Weighted clusters for the spin-1/2 ring-exchange model on a partly bond-decorated maple-leaf lattice, J = (0.3, 1, 0.6), K = −0.2

Spins 1/2 sit on the infinite maple-leaf lattice with an extra site on each bond of one kind. Its 2D cell has nine sites (A1 to A6, B1 to B3), and B2(−1,0) is B2 shifted by (−1,0) cells. Each cell's 18 bonds form three symmetry classes:
class 1, J₁ = 0.3: A1–A2, A1–A5, A2–A5, A3–A4, A3–A6, A4–A6 (original bonds, making triangles)
class 2, J₂ = 1: A1–B3, A2–B2, A3–B1, A4–B2(−1,0), A5–B1, A6–B3(0,1) (making three-site paths)
class 3, J₃ = 0.6: A1–A3(0,−1), A1–A4(1,0), A2–A3, A2–A6(1,0), A4–A5, A5–A6(0,−1) (original bonds, making hexagons)
H = Σ J Sᵢ·Sⱼ + K Σ R counts each bond once, with K = −0.2 and ħ = 1. Each cell has a term R on the rings A1–A2–B2–A4(1,0), A1–A3(0,−1)–A6(0,−1)–B3, A1–A5–A6(0,−1)–B3, A2–A3–B1–A5, A2–A6(1,0)–A4(1,0)–B2 and A3–A4–A5–B1. It is the cyclic permutation of the four spins plus its inverse. Bound the ground-state energy per site, e.

Bounds are rounded outwards (lower ones down, upper ones up). Unless stated otherwise, gaps and percentages come from the printed numbers.

Let c₁, c₂, c₃ be the means of ⟨S·S⟩ over each class and r that of ⟨R⟩ over the rings. Then e = 0.2 c₁ + (2/3)c₂ + 0.4 c₃ − (2/15)r. One bond has S·S = −3/4, 1/4 at total spin 0, 1, with levels −0.225, 0.075 in class 1; −0.75, 0.25 in class 2; −0.45, 0.15 in class 3. R lies between −2 and 2. Term by term, e ≥ −(2/3) × 0.225 − (2/3) × 0.75 − (2/3) × 0.45 − (2/3) × 0.4 > −1.2167.

Any state bounds e from above. These repeat a unit along the given cell vectors, perhaps with commuting or disjoint gates on top, so that interval arithmetic can evaluate them on the infinite lattice.
optimized unit | repeated by | e ≤
27 unentangled spins | (1,2) (1,−1) | −0.2750
one 15-site and one 12-site cluster | (1,2) (1,−1) | −0.4285
one 15-site and one 12-site cluster joined by five 4-site gates | (1,2) (1,−1) | −0.4503

For Anderson's cluster bound, spread one cell's total couplings, 1.8 for c₁, 6 for c₂, 3.6 for c₃ and −1.2 for r, over the matching terms in a cluster, to make an operator W. Averaged over its symmetry copies, ⟨W⟩ = 9e in the ground state, so e ≥ λ/9 for its lowest eigenvalue λ. The weights can be tuned, and other terms added with weights that cancel over equivalent places, since neither changes that average. These are five of 46 clusters tried with tuned weights, each the best trade-off of bound and simplicity in its size range, except V, picked as a weaker contrast:
I, A1 with four of its five neighbours and one further site: A1, A2, A5, B3, A3(0,−1), A6(0,−1)
II, A1 with its five neighbours and two further sites: A1, A2, A5, B3, A4(1,0), A3(0,−1), A6(0,−1), B2
III, A1 with its five neighbours and five further sites: A1, A2, A5, B3, A4(1,0), A3(0,−1), A6(0,−1), B2, A6(1,0), B1, A3
IV, A1 with its five neighbours and seven further sites: A1, A2, A5, B3, A4(1,0), A3(0,−1), A6(0,−1), B2, A6(1,0), A4(0,−1), B1, A3, A4
V, a square with seven of its nine neighbours and two further sites: A1, A2, A6(1,0), A4(1,0), B2, A5, A3(1,0), B3, B3(1,1), A3(0,−1), A5(1,1), A6(0,−1), A1(1,1)

The table has certified lower bounds on e, with the number of free weights in brackets. The gap is from a row's best bound to the best trial state's energy, relative to 0.4170, that state's depth below the infinite-temperature energy −1/30.
cluster | sites | bonds by class | equal weights | tuned weights | added pair terms | added four-site terms | gap | seconds
I | 6 | 4+2+2 | −0.6813 | −0.6199 (6) | −0.6183 (7) | −0.6144 (13) | 39% | 0.1
II | 8 | 4+4+3 | −0.5995 | −0.5390 (10) | −0.5335 (15) | −0.5203 (36) | 17% | 0.3
III | 11 | 5+6+5 | −0.5913 | −0.5252 (17) | −0.5182 (41) | not run | 16% | 2
IV | 13 | 8+6+6 | −0.6116 | −0.5195 (22) | −0.5137 (58) | not run | 15% | 14
V | 13 | 8+6+6 | −0.5890 | −0.5244 (9) | −0.5199 (16) | not run | 17% | 1
On IV, tuned weights close 57% of the gap from −0.6116 and added pair terms 3.6%.

Number the sites of V from 1 to 13. Each row's terms share its weight evenly.
for | terms | equal weight | mean in a ground state of that W | tuned weight
c₁ | 1–2, 3–4 | 0.45 | −0.187 | 0.619
c₁ | 1–6, 3–7 | 0.45 | −0.272 | 1.165
c₁ | 2–6, 4–7 | 0.45 | 0.101 | 1.201
c₁ | 10–12, 11–13 | 0.45 | −0.266 | −1.185
c₂ | 1–8, 3–9 | 2 | −0.426 | 3.828
c₂ | 2–5, 4–5 | 2 | −0.497 | 1.649
c₂ | 8–12, 9–13 | 2 | −0.512 | 0.523
c₃ | 1–4, 2–3 | 1.2 | −0.236 | 2.281
c₃ | 1–10, 3–11 | 1.2 | −0.346 | 1.752
c₃ | 6–12, 7–13 | 1.2 | −0.395 | −0.433
r | 1–2–5–4, 2–3–4–5 | −0.4 | 0.586 | −0.608
r | 1–6–12–8, 13–7–3–9 | −0.4 | 0.959 | −0.259
r | 1–10–12–8, 13–11–3–9 | −0.4 | 0.894 | −0.333
Equal weights let c₁ be −0.272 on 1–6 but 0.101 on the equivalent 2–6. Tuning gives these two terms the weights 0.58 and 0.60, and both means become −0.149 in a mixture of the tuned W's lowest states. For total Sᶻ = 1/2, 3/2, 5/2, 7/2, 9/2, W's lowest levels are −4.7193, −4.7188, −4.7076, −4.6536, −3.0735, and no other sector goes below the least of them. With these rounded weights, interval Cholesky factorization proves W ≥ −4.7194, so e ≥ −0.5244.

That optimum still tells apart operators that the lattice makes equivalent. Added terms equalize the sets (a), (b) and (c) in turn, each the best of up to four tried, using three of the seven further free weights.
set | added terms | mean just before its turn | weight
(a) | S·S on 2–7, 4–6 | 0.066 | 0.9
(a) | S·S on 2–12, 4–13 | −0.021 | −0.9
(b) | S·S on 1–12, 3–13 | 0.180 | −0.66
(b) | S·S on 2–4 | 0.201 | 0.66
(c) | S·S on 2–8, 4–9 | 0.044 | −0.45
(c) | S·S on 5–6, 5–7 | 0.067 | 0.45
The 13 earlier weights are now 0.9, 1.31, 0.87, −1.28, 3.93, 1.44, 0.63, 2.35, 1.78, −0.53, −0.62, −0.23, −0.35. With this rounding, W ≥ −4.6878, so e ≥ −0.5209, a gain of 0.0035. With unrounded weights, the three steps bring 59%, 24% and 17% of the gain. The table's −0.5199 comes from a separate certificate, with all 16 free weights tuned to seven decimals.

The best lower bound is the table's entry for IV with added pair terms, whose certificate isn't printed. So −0.5137 ≤ e ≤ −0.4503, which is 0.1753 to 0.2387 below the unentangled state's −0.2750. Diagonalizing 18 sites with periods (1,2) (1,0) gives an uncertified −0.4704.
uncertified mean | optimum of cluster IV | best trial state | difference × coefficient in e
c₁ | −0.1553 | −0.1178 | 0.0075
c₂ | −0.4340 | −0.4264 | 0.0051
c₃ | −0.2885 | −0.2494 | 0.0156
r | 0.5841 | 0.3208 | 0.0351
The last column adds up to 0.0633, which differs from cluster IV's gap of 0.0634 owing to rounding.

Retuning cluster IV, without added terms, at other values of K gives these bounds, beside its uncertified means:
K | e ≥ | c₁ | c₂ | c₃ | r
−0.8 | −0.8618 | −0.14 | −0.27 | −0.17 | 1.09
−0.6 | −0.7220 | −0.16 | −0.31 | −0.21 | 0.99
−0.4 | −0.6056 | −0.17 | −0.40 | −0.28 | 0.73
0 | −0.4536 | −0.14 | −0.44 | −0.32 | 0.38
0.2 | −0.4628 | −0.02 | −0.43 | −0.04 | −1.15
0.6 | −0.7954 | 0.01 | −0.43 | 0.002 | −1.27
Used as a trial state at another K, the original ground state has energy e + ((2/3)r)(K + 0.2), which can't be below that row's bound. Since e ≤ −0.4503, K = 0 gives r ≥ (−0.4536 + 0.4503)/(2/15) ≥ −0.025 and K = −0.6 gives r ≤ (−0.7220 + 0.4503)/(−4/15) ≤ 1.019.